Quantum Max Cut on a graph with 6 vertices and 8 edges, with weights

On 6 qubits, hᵢⱼ = (1 − SWAPᵢⱼ)/2 projects on a singlet. Bound the top eigenvalue λ of Σ w hᵢⱼ over the 8 edges:
w = 3 on 4–5, 4–6, 5–6
w = 2 on 3–4, 3–5, 3–6
w = 1 on 1–2, 2–3

Bounds are rounded outwards (lower ones down, upper ones up). Percentages come from the printed bounds, and the share of λ that the matching achieves is rounded down.

Any state's score bounds λ from below. A maximum cut, {1,3,6} | {2,4,5}, misses 3–6, 4–5, and scores 12/2 as a product state. Singlets on the matching 1–2, 3–4, 5–6 leave 1/4 on the other edges, and score 6 + 11/4 = 8.75.

From above, a star of d edges has Σh ≤ (d+1)/2, so the positive parts of 2⟨h⟩ − 1 form a fractional matching. Its dual, yᵢ + yⱼ ≥ w with y = 3/2 on {4,5,6} and 1/2 on {1,2,3}, gives λ ≤ (17 + 6)/2 = 11.5.

Squares of Hermitian operators are nonnegative, and expand by h² = h and {hᵢⱼ, hᵢₖ} = (hᵢⱼ + hᵢₖ − hⱼₖ)/2. Images are under the 6 symmetries generated by (5 6) and (4 5).
  (7 − 6h₁₂ − 3h₂₃)² = 49 − 39h₁₂ − 24h₂₃ − 9h₁₃, weight 12
  (8 − h₂₃ − 5(h₃₄ + h₃₅ + h₃₆))² = 64 − 7.5h₂₃ − 27.5(h₃₄ + h₃₅ + h₃₆) − 2.5(h₂₄ + h₂₅ + h₂₆) − 12.5(h₄₅ + h₄₆ + h₅₆), weight 24
  (3 − 2(h₃₄ + h₃₅ + h₄₅))² = 9 − 6(h₃₄ + h₃₅ + h₄₅), weight 23, 3 images
  (3 − 2(h₄₅ + h₄₆ + h₅₆))² = 9 − 6(h₄₅ + h₄₆ + h₅₆), weight 161
The weighted sum is ≥ 0, with constant 12×49 + 24×64 + 3×23×9 + 161×9 = 4194. Dropping non-edges, each coefficient of −h should reach 468w:
  1–2: 12×39 = 468
  2–3: 12×24 + 24×7.5 = 468
  3–4, 3–5, 3–6: 24×27.5 + 2×23×6 = 936
  4–5, 4–6, 5–6: 24×12.5 + 23×6 + 161×6 = 1404
So λ ≤ 4194/468 < 8.9616.

Diagonalization certifies 8.82287 ≤ λ ≤ 8.82288. Measured from the lower end, the stars are 30% off and these squares 1.6%. At level k of a hierarchy, a semidefinite program finds the best sum of squares of degree-k polynomials in Paulis or swaps:
  Pauli level 1 (7 moments): λ ≤ 9.6251, 9.1% off
  swap level 1 (19 moments): λ ≤ 8.82288, <0.001% off
  Pauli level 2 (19 moments): λ ≤ 8.82288, <0.001% off
  swap level 2 (23 moments): λ ≤ 8.82288, <0.001% off

Total spin 3 scores 0. For each lower total spin S, the top eigenvalue, and its bound from swap level 1 with ⟨hS²⟩ = S(S+1)⟨h⟩ imposed:
  S = 2, irrep [5,1], dimension 6 − 1 = 5: 5.5; bound 5.501
  S = 1, irrep [4,2], dimension 15 − 6 = 9: x/2 ≈ 7.907, where x³ − 41x² + 556x − 2494 = 0; bound 7.927
  S = 0, irrep [3,3], dimension 20 − 15 = 5: x/2 ≈ 8.823, where x² − 30x + 218 = 0; bound 8.823
Only S = 0 has a bound reaching λ.

By the printed squares alone, the matching achieves 8.75/8.9616 ≥ 97.6% of λ.